Order of two Bloch levels at Γ in a tetragonal lattice with space group P4̄b2

A particle in the infinite continuum has H = −∇² + V, with

V = 0.2 C₁ − 0.1 C₂ − 0.2 C₃
C₁ = cos z
C₂ = cos 2x sin z − cos 2y sin z
C₃ = sin 2x sin y cos z − sin x sin 2y cos z

The coordinates are the phases bᵢ·r of the cell's reciprocal basis, so ∇² = ∂x² + ∂y² + 0.75∂z², with energies in units of ħ²b₁²/2m. Reciprocal vectors G = (h, j, l) have integer entries, and |G|² = h² + j² + 0.75l².

At Bloch vector k = (0, 0, 0), sector A is odd under (x, y, z) → (−x + π, y + π, z) and (−y, x, −z). Sector B is odd under (−x + π, y + π, z) and (−y + π, −x + π, −z). Bound their lowest levels, E_A and E_B, and Δ = E_B − E_A.

Bounds are rounded outwards (lower ones down, upper ones up), and each term in a sum's upper bound is rounded up. Percentages, and bounds on Δ for this V, come from the printed numbers.

Term by term V ≥ −(0.2×1 + 0.1×2 + 0.2×2) = −0.8, and subdividing the cell proves V ≥ v = −0.508.

Sector A has symmetrized waves of kinetic energy 1, 1.75, 1.75, …, of which eight are needed.

function | kinetic energy t | mean square
f₁ = cos x − cos y | 1 | 1
f₂ = cos x cos z − cos y cos z | 1.75 | 1/2
f₃ = cos x sin z + cos y sin z | 1.75 | 1/2
f₄ = sin x sin y cos z | 2.75 | 1/8
f₅ = cos 2x cos y sin z + cos x cos 2y sin z | 5.75 | 1/4
f₆ = sin 2x sin 2y cos z | 8.75 | 1/8
f₇ = cos 3x sin z + cos 3y sin z | 9.75 | 1/2
f₈ = sin 3x sin y cos z + sin x sin 3y cos z | 10.75 | 1/4

C₁f₁ = f₂
C₂f₁ = (1/2) f₃ − f₅ + (1/2) f₇
C₃f₁ = f₄ − f₆ + (1/2) f₈
Vf₁ = 0.2 f₂ − 0.05 f₃ − 0.2 f₄ + 0.1 f₅ + 0.2 f₆ − 0.05 f₇ − 0.1 f₈

So f₁ has energy θ = 1, and squared couplings (after normalization) w₂ = 0.2²/2 = 0.02, w₃ = 0.05²/2 = 0.00125, w₄ = 0.2²/8 = 0.005, w₅ = 0.1²/4 = 0.0025, w₆ = 0.2²/8 = 0.005, w₇ = 0.05²/2 = 0.00125 and w₈ = 0.1²/4 = 0.0025. Orthogonal to f₁, H ≥ t + v ≥ 1.75 − 0.508 = 1.242. By the Schur complement, any E below 1.242 with Σ w/(t + v − E) ≤ θ − E is a lower bound. At E = 0.926 the sum is 0.02125/0.316 + 0.005/1.316 + 0.0025/4.316 + 0.005/7.316 + 0.00125/8.316 + 0.0025/9.316 ≤ 0.0673 + 0.0038 + 0.0006 + 0.0007 + 0.0002 + 0.0003 = 0.0729, and θ − E = 0.074, so E_A ≥ 0.926. Temple's inequality, with variance Σw = 0.0375 and the second level at least 1.242, gives 1 − 0.0375/0.242 ≥ 0.845. V averages 0 in f₂, so f₁ + u f₂ has energy (1 + 0.2 u + 0.875 u²)/(1 + 0.5 u²), and u = −0.26 gives E_A ≤ 0.975.

Sector B starts at t = 1, 1.75, 1.75, …, of which six are needed.

function | t | mean square
g₁ = cos x + cos y | 1 | 1
g₂ = cos x cos z + cos y cos z | 1.75 | 1/2
g₃ = cos x sin z − cos y sin z | 1.75 | 1/2
g₄ = cos 2x cos y sin z − cos x cos 2y sin z | 5.75 | 1/4
g₅ = cos 3x sin z − cos 3y sin z | 9.75 | 1/2
g₆ = sin 3x sin y cos z − sin x sin 3y cos z | 10.75 | 1/4

C₁g₁ = g₂
C₂g₁ = (1/2) g₃ + g₄ + (1/2) g₅
C₃g₁ = (1/2) g₆
Vg₁ = 0.2 g₂ − 0.05 g₃ − 0.1 g₄ − 0.05 g₅ − 0.1 g₆

Here θ = 1, and w₂ = 0.2²/2 = 0.02, w₃ = 0.05²/2 = 0.00125, w₄ = 0.1²/4 = 0.0025, w₅ = 0.05²/2 = 0.00125 and w₆ = 0.1²/4 = 0.0025. E must stay below 1.75 − 0.508 = 1.242. At E = 0.93 the sum is 0.02125/0.312 + 0.0025/4.312 + 0.00125/8.312 + 0.0025/9.312 ≤ 0.0682 + 0.0006 + 0.0002 + 0.0003 = 0.0693, and θ − E = 0.07, so E_B ≥ 0.93. Temple's inequality, with variance Σw = 0.0275, gives 1 − 0.0275/0.242 ≥ 0.886. V averages 0 in g₂, so g₁ + u g₂ has energy (1 + 0.2 u + 0.875 u²)/(1 + 0.5 u²), and u = −0.26 gives E_B ≤ 0.975.

So far −0.045 ≤ Δ ≤ 0.049, which leaves the order open. Now let P project on a sector's n functions of least kinetic energy, listed above or not. Ritz's upper bound ignores the rest. Schur's lower bound keeps the couplings to them, but lowers V to −0.508 among them. Aronszajn's lowers W = V + 0.508 ≥ 0 to WP(PWP)⁻¹PW, and also bounds the second level, which Temple's inequality needs.

sector | n | Ritz (upper) | Schur | Aronszajn | Temple | (upper − best lower)/splitting | time
A | 1 | 1.000 | 0.927 | 0.934 | 0.845 | 1752% | 4 ms
A | 3 | 0.9727 | 0.9667 | 0.9668 | 0.9400 | 157% | 4 ms
A | 7 | 0.9695 | 0.9677 | 0.9677 | 0.9545 | 48% | 9 ms
A | 16 | 0.9690 | 0.9677 | 0.9678 | 0.9575 | 32% | 6 ms
A | 36 | 0.96785923 | 0.96785889 | 0.96785889 | 0.96785213 | 0.0090% | 8 ms
A | 82 | 0.96785892 | 0.96785890 | 0.96785890 | 0.96785837 | 0.00053% | 20 ms
B | 1 | 1.000 | 0.930 | 0.937 | 0.886 | 1672% | 4 ms
B | 3 | 0.9727 | 0.9715 | 0.9715 | 0.9640 | 32% | 4 ms
B | 8 | 0.97255 | 0.97154 | 0.97155 | 0.96445 | 27% | 4 ms
B | 19 | 0.97190 | 0.97161 | 0.97161 | 0.96853 | 7.7% | 6 ms
B | 42 | 0.97162712 | 0.97162706 | 0.97162706 | 0.97162592 | 0.0016% | 9 ms

Hence 0.00376814 ≤ Δ ≤ 0.00376822, and A is lower. The table's percentages take the splitting as 0.00376818. Among all the levels at this k (uncertified), E_B is band 7.

First-order perturbation theory gives Δ = 0, missing the splitting. Second order gives 1 − 0.02125/0.75 − 0.005/1.75 − 0.0025/4.75 − 0.005/7.75 − 0.00125/8.75 − 0.0025/9.75 ≈ 0.96724 for A, which is provably too low, by about 16% of |Δ|. For B it gives 1 − 0.02125/0.75 − 0.0025/4.75 − 0.00125/8.75 − 0.0025/9.75 ≈ 0.97074, which is provably too low, by about 24% of |Δ|.

With λV in place of V, the two unrounded second-order sums predict Δ ≈ 0.003502 λ².

λ | predicted | certified Δ
−1 | 0.00350 | [0.00376, 0.00377]
0.25 | 0.000219 | [0.000220, 0.000221]
0.5 | 0.000876 | [0.000893, 0.000894]
1 | 0.00350 | [0.00376, 0.00377]
2 | 0.0140 | [0.0173, 0.0174]
4 | 0.0560 | [0.0832, 0.0833]